Extinction rate of a population with infection, infection at distance 2, pair reproduction and gap filling

Each site of an infinite chain is empty (0) or holds a particle (1). Strings of adjacent sites change as follows, with * for any site, which stays as it is:
1 → 0 at rate 1
10 → 11 and 01 → 11 at rate 1 each
1*0 → 1*1 and 0*1 → 1*1 at rate 1 each
110 → 111 and 011 → 111 at rate 1.5 each
101 → 111 at rate 0.25
Bound the gap α above the empty state: the supremum of the rates at which the mean particle number decays exponentially from every finite start.

Bounds are rounded outwards (lower ones down, upper ones up).

Let [w] count the occurrences of a pattern w, with * for any site, and let a prime denote the expected rate of change. Empty sites can be eliminated, as in [10] = [1] − [11]. Then
[1]′ = 3[1] + [11] − 1.75[1*1] − 3.25[111]
[11]′ = 2[1] + [11] + 2.5[1*1] − 7.5[111] + 2[1**1] + 0.5[1*11] + 0.5[11*1] − 3[1111]
[1*1]′ = 2[1] + 5[11] − 4[1*1] − 5[111] + 2[1**1] − 0.75[1*11] − 0.75[11*1] − 0.5[1111] + 2[1***1] + 1.5[1**11] − 2[1*1*1] − 1.5[1*111] + 1.5[11**1] − 1.5[111*1]
[111]′ = 7[11] + 2.25[1*1] − 12.25[111] + 3.75[1*11] + 3.75[11*1] − 7.5[1111] + [1**11] − [1*111] + [11**1] + 3[11*11] − [111*1] − 3[11111]

Lower bounds. These equations need not close. It is enough to find a combination F, at least a multiple of the particle number, with F′ ≤ −γF in every finite configuration; then α ≥ γ.
- F = [1] has F′ = 3[1] + [11] − 1.75[1*1] − 3.25[111]. On the configurations 1, 11, 101, 111, 1001, 1011, 1101, 1111, −F′/F is −3.00, −3.50, −2.13, −2.00, −3.00, −2.75, −2.75, −1.25. In general −F′ + 3.5F = 0.5[010] + 1.75[101] + 4.5[111] ≥ 0, which does not show decay.
- F = 4[1] − 3[11] = [1] + 3[01] has F′ = 6[1] + [11] − 14.5[1*1] + 9.5[111] − 6[1**1] − 1.5[1*11] − 1.5[11*1] + 9[1111]. On the configurations 1, 11, 101, 111, 1001, 1011, 1101, 1111, −F′/F is −1.50, −2.60, 0.31, −2.50, −0.75, 0.33, 0.33, −2.43. In general −F′ + 2.6F = 18.9[101] + 0.6[111] + 4.4[0010] + 6[1001] + 3.1[1011] + 7.5[1101] ≥ 0, which does not show decay.
- F = 100[1] − 85[11] − 69[1*1] + 66[111] = 12[1] + 19[01] + 69[001] + 3[011] has F′ = −8[1] + 132[11] + 37[1*1] − 151[111] − 308[1**1] + 256.75[1*11] + 256.75[11*1] − 205.5[1111] − 138[1***1] − 37.5[1**11] + 138[1*1*1] + 37.5[1*111] − 37.5[11**1] + 198[11*11] + 37.5[111*1] − 198[11111]. On the configurations 1, 11, 101, 111, 1001, 1011, 1101, 1111, −F′/F is 0.08, −1.01, −0.16, −0.99, 1.62, −0.64, −0.64, −0.98. In general −F′ + 1.04F = 3.6[001] + 0.58[010] + 2.48[111] + 415.82[1001] + 53.91[00010] + 53.91[01000] + 2.66[01010] + 138[10001] + 121.59[10011] + 121.59[11001] + 12.34[11011] ≥ 0, which does not show decay.

Upper bounds. Ending the process once its particles span more than 3 sites only speeds the decay. The shapes 1, 11, 101, 111 then have the generator G = [[−5,2,2,0], [2,−11,0,7], [2,0,−8.25,2.25], [0,2,1,−12]]. The vector f = (24, 9, 11, 3) has −Gf = (80, 30, 36, 7) ≤ 3.34f, so α ≤ 3.34. Widths 2, 4, 6, 9, 12 with f optimized give 4.40, 2.97, 2.45, 2.06, 1.85 (the last in 4 s).

An F with F′ ≥ −γF likewise gives α ≤ γ. Linear programs over the patterns up to each length, verified in integers, give:
length | α ≥ | α ≤ | seconds
1 | fails (≈ −3.5) | 1.00 | 0.2
2 | fails (≈ −2.5) | 0.414 | 0.2
3 | fails (≈ −0.97) | 0.105 | 0.2
4 | fails (≈ −0.57) | 0.0498 | 0.2
5 | fails (≈ −0.35) | 0.0212 | 0.4
6 | fails (≈ −0.23) | 0.0103 | 0.8
8 | fails (≈ −0.11) | 0.00252 | 12

So α ≤ 0.00252, and none of these lower bounds is positive.